Four electrons in a harmonic trap with a barrier, in one dimension

Four electrons (ħ = m = 1) move in the continuum on the whole line, in the potential v(x) = 0.125x² + exp(−x²). They have the softened Coulomb repulsion w(r) = 0.5/√(r² + 1). E is the lowest singlet, and E′ the lowest triplet.

Bounds, including those on orbital energies and Onsager's cost, are rounded outwards (lower ones down, upper ones up). Gaps and the percentage recovered come from the printed numbers.

Cutting the line at ±8 with Neumann conditions can only lower E, and v ≥ 8.000 outside. With one, two, three or four electrons out there, their repulsion dropped and the rest bounded as below, the energy is at least 3.066 + 8.000 = 11.066, 1.699 + 2 × 8.000 = 17.699, 0.717 + 3 × 8.000 = 24.717 or 4 × 8.000 = 32.000. So a lower bound for |x| < 8 holds on the whole line, up to 11.066.

Inside the cuts, orbitals 1 to 5 have energies of at least 0.717, 0.910, 1.494, 1.895, 2.402. Dropping w gives E ≥ 2 × 0.717 + 2 × 0.910 = 3.254.

Onsager: w is positive definite, so the four electrons with countercharges 1, 0.9, 0.9 and 1 at −2.25, −1, 1 and 2.25 have energy ≥ 0, self-terms included. In place of their repulsion, v gains w(|x + 2.25|) + 0.9w(|x + 1|) + 0.9w(|x − 1|) + w(|x − 2.25|), at a cost of ½(4 + 1² + 0.9² + 0.9² + 1²)w(0) + 1.8w(1.25) + 0.81w(2) + 1.8w(3.25) + w(4.5) ≤ 3.022. The new levels inside the cuts give E ≥ 2 × 1.774 + 2 × 1.934 − 3.022 = 4.394, recovering 80% of w's effect (about 1.42).

A preliminary trial state gives E ≤ 4.68. Bazley's inequality w ≥ P[P(w + c)⁻¹P]⁻¹P − c holds for any projection P and shift c > 0. If P keeps the orbital products with energy under the cutoff 4.68 + 6c, all others stay at or above 4.68, and a finite matrix gives the bound. Projected singly, the pairs in the orbitals (1,1,2,2), even or odd under exchange, would trade means for harmonic means:
pair | number | ⟨w⟩ | 1/⟨1/(w + 0.1)⟩ − 0.1
(1,1) even | 1 | 0.295 | 0.254
(1,2) odd | 3 | 0.272 − 0.097 ≈ 0.175 | 0.162
(1,2) even | 1 | 0.272 + 0.097 ≈ 0.369 | 0.342
(2,2) even | 1 | 0.270 | 0.217
First order is about 3.254 + 0.295 + 3 × 0.175 + 0.369 + 0.270 ≈ 4.713. The cutoff 5.28 keeps 16 singlets and gives 4.661. The best trial state's main configurations in the first eight orbitals have these uncertified weights.
orbitals | energy | in that matrix's lowest state | in the best trial state
(1,1,2,2) | 2 × 0.717 + 2 × 0.910 = 3.254 | 0.9599 | 0.9578
(1,2,2,3) | 0.717 + 2 × 0.910 + 1.494 = 4.031 | 0.0255 | 0.0252
(1,1,2,4) | 2 × 0.717 + 0.910 + 1.895 = 4.239 | 0.0128 | 0.0142
(1,1,3,3) | 2 × 0.717 + 2 × 1.494 = 4.422 | 0.0009 | 0.0010
(1,2,2,5) | 0.717 + 2 × 0.910 + 2.402 = 4.939 | 0.0003 | 0.0004
(1,2,3,4) | 0.717 + 0.910 + 1.494 + 1.895 = 5.016 | 0.0003 | 0.0003
(2,2,3,3) | 2 × 0.910 + 2 × 1.494 = 4.808 | 0.0001 | 0.0002
all others | – | 0.0002 | 0.0009

Rayleigh–Ritz with walls at ±8 gives upper bounds, and gaps are relative to w's effect, 1.42.
c | cutoff | Neumann states | lower | upper | gap | time
0.1 | 5.28 | 16 | 4.661 | 4.676 | 1.1% | 40 ms
0.3 | 6.48 | 47 | 4.6703 | 4.6747 | 0.31% | 50 ms
0.5 | 7.68 | 113 | 4.6727 | 4.6743 | 0.11% | 80 ms
1 | 10.68 | 541 | 4.67383 | 4.67406 | 0.016% | 0.33 s
1.5 | 13.68 | 1593 | 4.673981 | 4.674032 | 0.0036% | 2.5 s
At the fixed cutoff 10.68, c = 0.05 gives 4.67316, c = 0.5 gives 4.67369, c = 1 gives 4.67383 and c = 1.1 gives only the omitted states' 10.68 − 6 × 1.1 = 4.08. Altogether 4.673981 ≤ E ≤ 4.674032.

The same method encloses the other states.
state | bound without w (inside the cuts) | main orbitals and weight | lower | upper | minus E
lowest triplet | 3.838 | (1,1,2,3), 95% | 5.20877 | 5.20900 | [0.534738, 0.535019]
lowest quintet | 5.016 | (1,2,3,4), 98% | 6.150701 | 6.150757 | [1.476669, 1.476776]
The ratio of the quintet's excitation energy to the triplet's lies in [2.7600, 2.7617].

Other repulsions give:
w | E | E′ − E
0.05/√(r² + 1) | [3.40233, 3.40235] | [0.57892, 0.57896]
0.125/√(r² + 1) | [3.61876, 3.61880] | [0.57197, 0.57206]
0.25/√(r² + 1) | [3.97534, 3.97544] | [0.56010, 0.56030]
0.75/√(r² + 1) | [5.35357, 5.35434] | [0.50597, 0.50755]